Temple's inequality for the quantum Fredrickson–Andersen model on a pentagon

The bonds ⟨ij⟩ are 1–2, 1–5, 2–3, 3–4, 4–5. Each site is 0 or 1 (excited, at energy δ), and at least one is excited. A site flips with amplitude −g times its number of excited neighbours. Enclose the lowest eigenvalue E₀ for
  (a) g = 2; δ = 1
  (b) g = 2; δ = 3
  (c) g = 1; δ = 3

Bounds on energies and overlaps are rounded outwards (lower ones down, upper ones up). Percentages come from the rounded numbers as printed.

(a) No off-diagonal element is positive, so by Perron–Frobenius some ground state is nonnegative and has every symmetry. Up to the site permutations (1 2 3 4 5) and (1 2)(3 5), the amplitudes (with their weights) are ψ₁ on 10000 (5), ψ₂ on 11000 (5), ψ₃ on 10100 (5), ψ₄ on 11100 (5), ψ₅ on 11010 (5), ψ₆ on 11110 (5), ψ₇ on 11111 (1). The weight w counts the configurations that share an amplitude. H is symmetric for the squared norm Σ wψ², and ⟨H⟩ = Σ wψ(Hψ)/Σ wψ². On the amplitudes, H acts as
  (Hψ)₁ = ψ₁ − 4ψ₂
  (Hψ)₂ = −4ψ₁ + 2ψ₂ − 4ψ₄
  (Hψ)₃ = 2ψ₃ − 4ψ₄ − 4ψ₅
  (Hψ)₄ = −4ψ₂ − 4ψ₃ + 3ψ₄ − 4ψ₆
  (Hψ)₅ = −4ψ₃ + 3ψ₅ − 8ψ₆
  (Hψ)₆ = −4ψ₄ − 8ψ₅ + 4ψ₆ − 4ψ₇
  (Hψ)₇ = −20ψ₆ + 5ψ₇

Delete row and column 6. What is left maps (2, 3, 3, 3, 2, 1) to (−10, −14, −14, −15, −6, 5), so none of its levels is below the smallest entry-by-entry ratio of the second vector to the first (Barta). By interlacing, the second level of these equations is at least β = −5. Then ⟨(H − E₀)(H − β)⟩ ≥ 0 gives E₀ ≥ ⟨H⟩ − σ²/(β − ⟨H⟩), for a state of variance σ² with ⟨H⟩ < β (Temple), while E₀ ≤ ⟨H⟩.

ψ = (0, 1, 1, 2, 2, 3, 4) has Hψ = (−4, −6, −14, −14, −22, −28, −40), and
  ⟨ψ|ψ⟩ = 5 + 5 + 20 + 20 + 45 + 16 = 111
  ⟨ψ|Hψ⟩ = −30 − 70 − 140 − 220 − 420 − 160 = −1040
  ⟨Hψ|Hψ⟩ = 80 + 180 + 980 + 980 + 2420 + 3920 + 1600 = 10160
So ⟨H⟩ = −1040/111 ≤ −9.3693 and σ² = 10160/111 − (1040/111)² ≈ 3.7464. In terms of the three sums, Temple's bound is (β⟨ψ|Hψ⟩ − ⟨Hψ|Hψ⟩)/(β⟨ψ|ψ⟩ − ⟨ψ|Hψ⟩), so E₀ ≥ [−5·(−1040) − 10160]/[−5·111 + 1040] = −992/97 ≥ −10.2269.

ψ = (1, 2, 4, 5, 7, 9, 12) has Hψ = (−7, −20, −40, −45, −67, −88, −120), and
  ⟨ψ|ψ⟩ = 5 + 20 + 80 + 125 + 245 + 405 + 144 = 1024
  ⟨ψ|Hψ⟩ = −35 − 200 − 800 − 1125 − 2345 − 3960 − 1440 = −9905
  ⟨Hψ|Hψ⟩ = 245 + 2000 + 8000 + 10125 + 22445 + 38720 + 14400 = 95935
So ⟨H⟩ = −9905/1024 ≤ −9.6728 and σ² = 95935/1024 − (9905/1024)² ≈ 0.1225. Then E₀ ≥ [−5·(−9905) − 95935]/[−5·1024 + 9905] = −3094/319 ≥ −9.6991. This state's squared overlap with the ground state is at least (β − ⟨H⟩)/(β − E₀) (Eckart), and so by the lower bound at least 0.994.

Hence −9.6991 ≤ E₀ ≤ −9.6728, a gap of 0.25% of the trial energy's depth below the best unsymmetrized configuration (at 1). Numerically (uncertified) E₀ ≈ −9.6830, so the lower bound has 61% of the slack.

(b) Now
  (Hψ)₁ = 3ψ₁ − 4ψ₂
  (Hψ)₂ = −4ψ₁ + 6ψ₂ − 4ψ₄
  (Hψ)₃ = 6ψ₃ − 4ψ₄ − 4ψ₅
  (Hψ)₄ = −4ψ₂ − 4ψ₃ + 9ψ₄ − 4ψ₆
  (Hψ)₅ = −4ψ₃ + 9ψ₅ − 8ψ₆
  (Hψ)₆ = −4ψ₄ − 8ψ₅ + 12ψ₆ − 4ψ₇
  (Hψ)₇ = −20ψ₆ + 15ψ₇

Delete row and column 6. What is left maps (3, 3, 2, 2, 1, 1) to (−3, −2, 0, −2, 1, 15), so β = −1.

ψ = (1, 2, 3, 3, 3, 4, 4) has Hψ = (−5, −4, −6, −9, −17, −4, −20), and
  ⟨ψ|ψ⟩ = 5 + 20 + 45 + 45 + 45 + 80 + 16 = 256
  ⟨ψ|Hψ⟩ = −25 − 40 − 90 − 135 − 255 − 80 − 80 = −705
  ⟨Hψ|Hψ⟩ = 125 + 80 + 180 + 405 + 1445 + 80 + 400 = 2715
So ⟨H⟩ = −705/256 ≤ −2.7539 and σ² = 2715/256 − (705/256)² ≈ 3.0215. Then E₀ ≥ [705 − 2715]/[−256 + 705] = −2010/449 ≥ −4.4767.

ψ = (4, 6, 9, 9, 11, 12, 13) has Hψ = (−12, −16, −26, −27, −33, −32, −45), and
  ⟨ψ|ψ⟩ = 80 + 180 + 405 + 405 + 605 + 720 + 169 = 2564
  ⟨ψ|Hψ⟩ = −240 − 480 − 1170 − 1215 − 1815 − 1920 − 585 = −7425
  ⟨Hψ|Hψ⟩ = 720 + 1280 + 3380 + 3645 + 5445 + 5120 + 2025 = 21615
So ⟨H⟩ = −7425/2564 ≤ −2.8958 and σ² = 21615/2564 − (7425/2564)² ≈ 0.0441. Then E₀ ≥ [7425 − 21615]/[−2564 + 7425] ≥ −2.9192. This state's squared overlap with the ground state is at least 0.987.

Hence −2.9192 ≤ E₀ ≤ −2.8958, a gap of 0.40% of the trial energy's depth below the best unsymmetrized configuration (at 3). Numerically E₀ ≈ −2.8977, so the lower bound has 92% of the slack.

(c) Now
  (Hψ)₁ = 3ψ₁ − 2ψ₂
  (Hψ)₂ = −2ψ₁ + 6ψ₂ − 2ψ₄
  (Hψ)₃ = 6ψ₃ − 2ψ₄ − 2ψ₅
  (Hψ)₄ = −2ψ₂ − 2ψ₃ + 9ψ₄ − 2ψ₆
  (Hψ)₅ = −2ψ₃ + 9ψ₅ − 4ψ₆
  (Hψ)₆ = −2ψ₄ − 4ψ₅ + 12ψ₆ − 2ψ₇
  (Hψ)₇ = −10ψ₆ + 15ψ₇

Delete row and column 2. What is left maps (1, 5, 3, 5, 4, 4) to (3, 14, 9, 19, 14, 20), so β = 14/5.

ψ = (4, 2, 1, 1, 0, 0, 0) has Hψ = (8, 2, 4, 3, −2, −2, 0), and
  ⟨ψ|ψ⟩ = 80 + 20 + 5 + 5 = 110
  ⟨ψ|Hψ⟩ = 160 + 20 + 20 + 15 = 215
  ⟨Hψ|Hψ⟩ = 320 + 20 + 80 + 45 + 20 + 20 = 505
So ⟨H⟩ = 215/110 = 43/22 ≤ 1.9546 and σ² = 505/110 − (215/110)² ≈ 0.7707. Then E₀ ≥ [(14/5)·215 − 505]/[(14/5)·110 − 215] = 97/93 ≥ 1.0430.

ψ = (12, 7, 2, 3, 1, 1, 1) has Hψ = (22, 12, 4, 7, 1, 0, 5), and
  ⟨ψ|ψ⟩ = 720 + 245 + 20 + 45 + 5 + 5 + 1 = 1041
  ⟨ψ|Hψ⟩ = 1320 + 420 + 40 + 105 + 5 + 5 = 1895
  ⟨Hψ|Hψ⟩ = 2420 + 720 + 80 + 245 + 5 + 25 = 3495
So ⟨H⟩ = 1895/1041 ≤ 1.8204 and σ² = 3495/1041 − (1895/1041)² ≈ 0.0436. Then E₀ ≥ [(14/5)·1895 − 3495]/[(14/5)·1041 − 1895] = 9055/5099 ≥ 1.7758. This state's squared overlap with the ground state is at least 0.956.

Hence 1.7758 ≤ E₀ ≤ 1.8204, a gap of 3.8% of the trial energy's depth below the best unsymmetrized configuration (at 3). Numerically E₀ ≈ 1.8158, so the lower bound has 90% of the slack.